Energy bounds for the spin-½ Heisenberg–Ising chain with bonds from the substitution A → AB, B → BBA

An infinite chain has spins Sₙ of length ½ (ħ = 1). A bond of type A adds Sₙ·Sₙ₊₁ to H, and one of type B adds 0.75 SᶻₙSᶻₙ₊₁. The letters are those of the infinite word that A → AB, B → BBA generates. Bound the ground-state energy per site, e.

Bounds are rounded outwards (lower ones down, upper ones up). Gaps come from the printed bounds.

The word begins ABBBABBABBAABBBABBAABBBA. The letter counts transform by [[1, 1], [1, 2]], with leading eigenvalue (3 + √5)/2, so A and B have frequencies (3 − √5)/2 and (−1 + √5)/2. Counting longer words in the substituted ones gives theirs likewise. Share each term equally among the windows of three spins that hold it. H is the sum of the windows' operators, so e is at least the mean of their lowest levels.

bonds | frequency | operator | lowest level
AA | (5 − 2√5)/5 | 0.5 S₁·S₂ + 0.5 S₂·S₃ | −0.5
AB | (5 − √5)/10 | 0.5 S₁·S₂ + 0.375 Sᶻ₂Sᶻ₃ | −(4 + √73)/32 ≈ −0.3920
BA | (5 − √5)/10 | 0.375 Sᶻ₁Sᶻ₂ + 0.5 S₂·S₃ | −(4 + √73)/32 ≈ −0.3920
BB | (−5 + 3√5)/5 | 0.375 Sᶻ₁Sᶻ₂ + 0.375 Sᶻ₂Sᶻ₃ | −0.1875

So e ≥ −0.3336.

On four spins equal shares give −0.3231. Shares may depend on the word, if they still add up along the chain. These optimized and rounded ones do better:

bonds | frequency | operator | lowest level
AAB | (5 − 2√5)/5 | 0.4 S₁·S₂ + 0.5 S₂·S₃ + 0.45 Sᶻ₃Sᶻ₄ | −(12 + √921)/80 ≈ −0.5293
ABA | (25 − 11√5)/10 | 0.1 S₁·S₂ − 0.1 Sᶻ₂Sᶻ₃ + 0.1 S₃·S₄ | −(2 + √17)/40 ≈ −0.1531
ABB | −2 + √5 | 0.1 S₁·S₂ + 0.3 Sᶻ₂Sᶻ₃ + 0.05 Sᶻ₃Sᶻ₄ | −(3 + 2√13)/80 ≈ −0.1276
BAA | (5 − 2√5)/5 | 0.4 Sᶻ₁Sᶻ₂ + 0.5 S₂·S₃ + 0.4 S₃·S₄ | −(11 + 4√6)/40 ≈ −0.5199
BAB | (−5 + 3√5)/10 | 0.4 Sᶻ₁Sᶻ₂ + 0.8 S₂·S₃ + 0.45 Sᶻ₃Sᶻ₄ | −(16 + √1313)/80 ≈ −0.6529
BBA | −2 + √5 | 0.3 Sᶻ₂Sᶻ₃ + 0.1 S₃·S₄ | −(1 + √13)/40 ≈ −0.1151
BBB | (5 − 2√5)/5 | 0.7 Sᶻ₂Sᶻ₃ + 0.05 Sᶻ₃Sᶻ₄ | −0.1875

So e ≥ −0.3056.

On five spins equal shares give −0.3161. These optimized and rounded ones do better:

bonds | frequency | operator | lowest level
AABA | (25 − 11√5)/10 | 0.4 S₁·S₂ + 0.6 S₂·S₃ + 0.5 Sᶻ₃Sᶻ₄ + 0.3 S₄·S₅ | −0.7631
AABB | (−15 + 7√5)/10 | 0.4 S₁·S₂ + 0.6 S₂·S₃ + 0.7 Sᶻ₃Sᶻ₄ + 0.05 Sᶻ₄Sᶻ₅ | −0.6375
ABAB | (25 − 11√5)/10 | 0.2 Sᶻ₂Sᶻ₃ + 0.7 S₃·S₄ + 0.75 Sᶻ₄Sᶻ₅ | −(14 + √1145)/80 ≈ −0.5980
ABBA | (−15 + 7√5)/5 | 0 | 0
ABBB | (5 − 2√5)/5 | 0.3 Sᶻ₃Sᶻ₄ + 0.05 Sᶻ₄Sᶻ₅ | −0.0875
BAAB | (5 − 2√5)/5 | 0.4 Sᶻ₁Sᶻ₂ + 0.3 S₂·S₃ + 0.2 S₃·S₄ + 0.05 Sᶻ₄Sᶻ₅ | −0.3317
BABB | (−5 + 3√5)/10 | 0.05 Sᶻ₄Sᶻ₅ | −0.0125
BBAA | (5 − 2√5)/5 | 0.3 Sᶻ₂Sᶻ₃ + 0.3 S₃·S₄ + 0.2 S₄·S₅ | −0.3032
BBAB | (−15 + 7√5)/5 | 0.7 Sᶻ₂Sᶻ₃ + S₃·S₄ + 0.75 Sᶻ₄Sᶻ₅ | −(20 + √2441)/80 ≈ −0.8676
BBBA | (5 − 2√5)/5 | 0.4 Sᶻ₂Sᶻ₃ | −0.1

So e ≥ −0.2987.

From above, cut the chain into blocks in symmetrized ground states, so that cut bonds average to zero. For example, open blocks have ground energies −0.750 for A, −0.188 for B, −1.139 for AAB, −1.517 for ABA, −0.972 for ABB, −0.875 for BAB and −0.563 for BBB. Optimized cuts give e ≤ −0.243 for blocks of up to 2 spins, −0.271 for 4, −0.281 for 6, −0.284 for 8, −0.2870 for 10, −0.2895 for 12 and −0.29039 for 14. With up to six, the main blocks are BAABB (30% of the spins), ABBAA (24%) and BBAB (20%). After 7 substitutions A and B become blocks of 610 and 987 spins that tile the chain with the frequencies of A and B. On them, matrix-product states of bond dimension 16 have energies of at most −181.019 and −292.433, so the mean energy over the mean length gives e ≤ −0.29641.

In the optimized lower bounds below, each window may pass to the next any operator on their common spins, which can beat the shares printed above. A gap is the distance to −0.29641, as a fraction of |e| ≈ 0.29641.

spins | words | equal shares | gap | optimized | gap | time
3 | 4 | −0.3336 | 13% | −0.3336 | 13% | 0.08 s
4 | 7 | −0.3231 | 9.0% | −0.3005 | 1.4% | 0.3 s
5 | 10 | −0.3161 | 6.6% | −0.29677 | 0.12% | 0.6 s
6 | 14 | −0.313 | 5.6% | −0.29677 | 0.12% | 2 s

Hence −0.29677 ≤ e ≤ −0.29641. The lower bound comes from the optimized windows of five spins in this table, by a separate certificate that is not printed.